A renormalized lower bound for the spin-1 XXZ chain with single-ion anisotropy

Each site n ∈ ℤ has a spin Sₙ of length 1 (ħ = 1), and

H = Σₙ [SˣₙSˣₙ₊₁ + SʸₙSʸₙ₊₁ − 0.5 SᶻₙSᶻₙ₊₁ + (Sᶻₙ)²].

Bound the ground-state energy per site, e, by consistent marginals that a matrix-product tensor compresses.

Bounds are rounded outwards (lower ones down, upper ones up). Gaps come from the printed numbers.

Turning every second spin by π about y makes the summand −SˣₙSˣₙ₊₁ + SʸₙSʸₙ₊₁ + 0.5 SᶻₙSᶻₙ₊₁ + (Sᶻₙ)², and all below is in that frame. Take the matrix-product state with A(+) = [[−7, −5], [−5, 1]], A(0) = [[15, 0], [0, −8]] and A(−) = [[−7, 5], [5, 1]]. On the entries 11, 12, 22 of a symmetric M, its transfer map M → ΣAMAᵀ is [[323, 0, 50], [0, −84, 0], [50, 0, 66]], with leading eigenvalue (389 + √76049)/2 ≈ 332.38. Contracting with the fixed point [[0.842, 0], [0, 0.158]] (shown rounded) on both sides gives ⟨SˣₙSˣₙ₊₁⟩ = 0.7713, ⟨SʸₙSʸₙ₊₁⟩ = −0.2381, ⟨SᶻₙSᶻₙ₊₁⟩ = 0.0812 and ⟨(Sᶻₙ)²⟩ = 0.3396, so e ≤ −0.6292. Bond dimension χ = 48 gives e ≤ −0.6451. The best product state found has −0.5625, which puts the correlation energy at about 0.0826. Gaps to −0.6451, in brackets below, are fractions of that.

Minimizing the energy over density matrices of a window whose left and right marginals agree gives e ≥ −0.851 on 2 sites (249%), −0.738 on 3 (112%), −0.698 on 4 (64%) and −0.679 on 5 (41%), the last in 1 s.

Beyond four sites, keep only ω = (1⊗W⊗1)ρ(1⊗W⊗1)ᵀ, of side 9χ², where W sends the inner spins to the product of their matrices: ++ → [[74, 30], [30, 26]], +0 → [[−105, 40], [−75, −8]], +− → [[24, −40], [40, −24]], 0+ → [[−105, −75], [40, −8]], 00 → [[225, 0], [0, 64]], 0− → [[−105, 75], [−40, −8]], −+ → [[24, 40], [−40, −24]], −0 → [[−105, −40], [75, −8]], −− → [[74, −30], [−30, 26]], and so on. If R and L multiply in one more spin's matrix on the right and on the left, the next length's ω′ ⪰ 0 has tr_right ω′ = (1⊗R)ω(1⊗R)ᵀ and tr_left ω′ = (L⊗1)ω(L⊗1)ᵀ. The state is also averaged over the rotation by π about z and the rotation by π about x, which the four-site ρ must respect. The true state meets all these conditions whatever the tensor, so each entry below is a lower bound on e. A column ends when it stalls, closes the gap or grows costly.

sites | side of ρ | the tensor above | a χ = 3 tensor with energy −0.6426
6 | 729 | −0.669 (29%), 0.2 s | −0.669 (29%), 1 s
8 | 6561 | −0.661 (19%), 0.3 s | −0.659 (17%), 3 s
12 | 3¹² | −0.657 (14%), 0.5 s | −0.6512 (7.4%), 8 s
16 | 3¹⁶ | −0.656 (13%), 0.6 s | −0.6490 (4.7%), 11 s
24 | 3²⁴ | −0.6548 (12%), 1 s | −0.6478 (3.3%), 19 s
32 | 3³² | −0.6547 (12%), 2 s | not run

Compression leaves a gap of 0.0027 at best in this table, 13 times smaller than the 0.0339 of five full sites. A random χ = 2 tensor gives −0.673 (34%) on 12 sites. Altogether −0.6478 ≤ e ≤ −0.6451. The lower bound comes from the table's entry for 24 sites and χ = 3, and the upper from the state with χ = 48, by separate certificates that are not printed.

uncertified mean, in the turned frame | optimum on 24 sites, χ = 3 | a trial state of large χ
SˣₙSˣₙ₊₁ | 0.5121 | 0.5082
SʸₙSʸₙ₊₁ | −0.5079 | −0.5082
SᶻₙSᶻₙ₊₁ | 0.0986 | 0.0974
(Sᶻₙ)² | 0.3230 | 0.3226